Moment hierarchy for the spin-1/2 XXZ model on the doubled body-centred cubic lattice, J = (1, 1), Δ = 3

Spins 1/2 with Pauli matrices X, Y, Z sit on the infinite doubled body-centred cubic lattice (two copies, or layers, joined site by site). Its 3D cell has two sites (A1, A2), and A1(1,0,0) is A1 shifted by (1,0,0) cells. Each cell's nine bonds form two symmetry classes:
class 1, J₁ = 1: A1–A1(1,0,0), A1–A1(0,1,0), A1–A1(0,0,1), A1–A1(1,1,1), A2–A2(1,0,0), A2–A2(0,1,0), A2–A2(0,0,1), A2–A2(1,1,1) (in a layer, making separate nets)
class 2, J₂ = 1: A1–A2 (rungs, making dimers)
H = Σ J (XᵢXⱼ + YᵢYⱼ + Δ ZᵢZⱼ) counts each bond once, with Δ = 3. Bound the ground-state energy per site, e.

Bounds and proved ranges are rounded outwards (lower ends down, upper ends up). Gaps and percentages come from the printed numbers.

Let t₁, t₂ be the means of ⟨XX + YY⟩ over each class and z₁, z₂ those of ⟨ZZ⟩ over each class. Then e = 4t₁ + 0.5 t₂ + 12z₁ + 1.5 z₂. Averaged over spin rotations about z, a bond has ⟨XX⟩ = ⟨YY⟩ = t/2. Squares give a first bound. Products are symmetrized, so that anticommuting strings cancel, and a string outside H is bounded by ±1.
Call A1 site 0 and A1(1,0,0), A1(−1,0,0), A1(0,1,0), A1(0,−1,0), A1(0,0,1), A1(0,0,−1), A1(1,1,1), A1(−1,−1,−1), A2 sites 1 to 9, with T₁ = X₀X₁+X₀X₂+X₀X₃+X₀X₄+X₀X₅+X₀X₆+X₀X₇+X₀X₈+Y₀Y₁+Y₀Y₂+Y₀Y₃+Y₀Y₄+Y₀Y₅+Y₀Y₆+Y₀Y₇+Y₀Y₈, T₂ = X₀X₉+Y₀Y₉, T₃ = Z₀Z₁+Z₀Z₂+Z₀Z₃+Z₀Z₄+Z₀Z₅+Z₀Z₆+Z₀Z₇+Z₀Z₈ and T₄ = Z₀Z₉. For V = 9.17 + 0.33 T₁ + 0.11 T₂ + 0.89 T₃ + T₄,
  0 ≤ V² = 84.0889 + 6.0522 T₁ + 2.0174 T₂ + 16.3226 T₃ + 18.34 T₄ + 0.1089 T₁² + 0.0726 T₁T₂ + 0.5874 T₁T₃ + 0.66 T₁T₄ + 0.0121 T₂² + 0.1958 T₂T₃ + 0.22 T₂T₄ + 0.7921 T₃² + 1.78 T₃T₄ + T₄².
On average T₁ = 8t₁, T₂ = t₂, T₃ = 8z₁, T₄ = z₂, T₁² ≤ 128 − 16z₁, T₁T₂ ≤ 16, T₁T₃ = −8t₁, T₁T₄ = 0, T₂² = 2 − 2z₂, T₂T₃ = 0, T₂T₄ = −t₂, T₃² ≤ 64, T₃T₄ ≤ 8 and T₄² = 1, so 43.7184 t₁ + 1.7974 t₂ + 128.8384 z₁ + 18.3158 z₂ ≥ −165.1483.
Multiplying by 0.09149 gives e ≥ −15.10942 + R, with the remainder R = 0.00021 t₁ + 0.33556 t₂ + 0.21258 z₁ − 0.17572 z₂ (rounded away from zero). Since t₁ ≥ −2, t₂ ≥ −2, z₁ ≥ −1 and z₂ ≤ 1, R ≥ −1.05984. So e ≥ −16.1693.

Any state bounds e from above. These repeat a unit along the given cell vectors, perhaps with commuting or disjoint gates on top, so that interval arithmetic can evaluate them on the infinite lattice.
optimized unit | repeated by | e ≤
four unentangled spins | (1,1,0) (1,0,1) (0,1,1) | −13.5 + 10⁻⁶
four spins with 18 commuting gates exp(−iθSᶻSᶻ), one a bond, in local axes | (1,1,0) (1,0,1) (0,1,1) | −13.6860
one 16-site cluster | (2,2,2) (1,0,−1) (0,2,0) | −13.5885
one 16-site cluster joined by four 4-site gates | (2,2,2) (1,0,−1) (0,2,0) | −13.6312

The matrix ⟨P†Q⟩ over any list of operators is positive semidefinite in every state. A ground state averaged over symmetries keeps its energy, so entries can be equated under translations and 96 point operations, and many vanish or coincide by spin symmetries and time reversal. Optimizing over the remaining entries, or moments, is a semidefinite program, whose dual certificate is verified in interval arithmetic. The list is centred on A1, with 1 included, and reach is the sum of an operator's sites' distances from the centre, in bonds. For example, with A1, A1(1,0,0), A2, A1(−1,0,0) as sites 0 to 3, the matrix's real part includes
P \ Q | X₀ | X₁ | X₂ | iZ₀Y₂ | iZ₀Y₃
X₀ | 1 | (1/2)t₁ | (1/2)t₂ | (1/2)t₂ | (1/2)t₁
X₁ | (1/2)t₁ | 1 | ⟨X₁X₂⟩ | 0 | 0
X₂ | (1/2)t₂ | ⟨X₁X₂⟩ | 1 | −z₂ | 0
iZ₀Y₂ | (1/2)t₂ | 0 | −z₂ | 1 | ⟨X₁X₂⟩
iZ₀Y₃ | (1/2)t₁ | 0 | 0 | ⟨X₁X₂⟩ | 1

rung | operators added (how many) | moments | e ≥ | relative gap to −13.6860 | uncertified t₁, t₂, z₁, z₂ | seconds
1 | X, Y, Z to reach 1 (30); H's own bond strings to reach 1 (27) | 12 | −13.9043 | 1.6% | −0.19, −0.19, −0.97, −0.97 | <0.1
2 | X, Y, Z to reach 2 (132) | 42 | −13.9042 | 1.6% | −0.19, −0.19, −0.97, −0.97 | <0.1
3 | other Pauli strings on bonds to reach 1 (54) | 42 | −13.7179 | 0.23% | −0.10, −0.10, −0.98, −0.98 | 0.1
4 | products of spins two steps apart to reach 2 (630) | 560 | −13.7024 | 0.12% | −0.09, −0.09, −0.98, −0.98 | 3
5 | three-spin products to reach 2 (972) | 560 | −13.6932 | 0.053% | −0.09, −0.09, −0.99, −0.99 | 6
Three-spin products live on connected triples.

Starting from rung 4's −13.7024, each group of operators is either dropped or extended by one shell, and the extensions' gains were used to choose rung 5:
operators | e ≥ if dropped | next reach (how many) | moments | e ≥ if extended
X, Y, Z | −13.7102 | 3 (378) | 616 | −13.6989
H's own bond strings | −13.7111 | 3 (243) | 1203 | −13.6970
other Pauli strings on bonds | −13.7111 | 3 (486) | 1303 | −13.6991
products of spins two steps apart | −13.7179 | not run | – | –
three-spin products | absent | 2 (972) | 560 | −13.6932
Dropping products of spins two steps apart costs most, 0.0155 or 95% of that rung's gap. Of the extensions that were run, that of three-spin products gains most, 0.0092 or 56% of that rung's gap.

Rung 5 raises the −16.1693 worked out above to −13.6932, with a separate certificate that isn't printed. So −13.6932 ≤ e ≤ −13.6860, which is 0.1860 to 0.1932 below the unentangled state's −13.5. Quantum Monte Carlo on 1024 sites at temperature 1/10 gives an uncertified −13.6890 ± 0.0020. Minimizing and maximizing a mean under rung 4 and e ≤ −13.6860 bounds it too.
symmetry-averaged mean | rung 5, uncertified | best trial state | proved range
t₁ | −0.087 | −0.082 | −0.120 to −0.063
t₂ | −0.087 | −0.082 | −0.169 to −0.014
z₁ | −0.985 | −0.986 | not run
z₂ | −0.985 | −0.986 | −0.993 to −0.970
XX on A1–A1(1,1,0) (2 steps) | 0.004 | not run | 0.000 to 0.009
XX on A1–A2(1,0,0) (2 steps) | 0.002 | not run | −0.003 to 0.008
XX on A1–A2(1,1,0) (3 steps) | −0.001 | not run | −0.033 to 0.029
XX on A1–A1(2,1,0) (3 steps) | −0.001 | not run | not run

At other values of Δ, rung 4 and a state with commuting gates, its repeating unit and angles chosen afresh for each row, give these bounds, beside the rung's uncertified means:
Δ | e ≥ | e ≤ | relative gap | t₁ | t₂ | z₁ | z₂ | XX on A1–A1(1,1,0)
0 | −4.7280 | −4.6382 | 1.9% | −1.05 | −1.05 | −0.08 | −0.08 | 0.50
1 | −5.2940 | −5.0267 | 5.3% | −0.78 | −0.78 | −0.39 | −0.39 | 0.32
2 | −9.3092 | −9.2764 | 0.35% | −0.14 | −0.14 | −0.96 | −0.96 | 0.01
4 | −18.1510 | −18.1400 | 0.061% | −0.07 | −0.07 | −0.99 | −0.99 | 0.002
5 | −22.6205 | −22.6121 | 0.037% | −0.05 | −0.05 | −0.99 | −0.99 | 0.001
7 | −31.5859 | −31.5802 | 0.018% | −0.04 | −0.04 | −1.00 | −1.00 | 0.001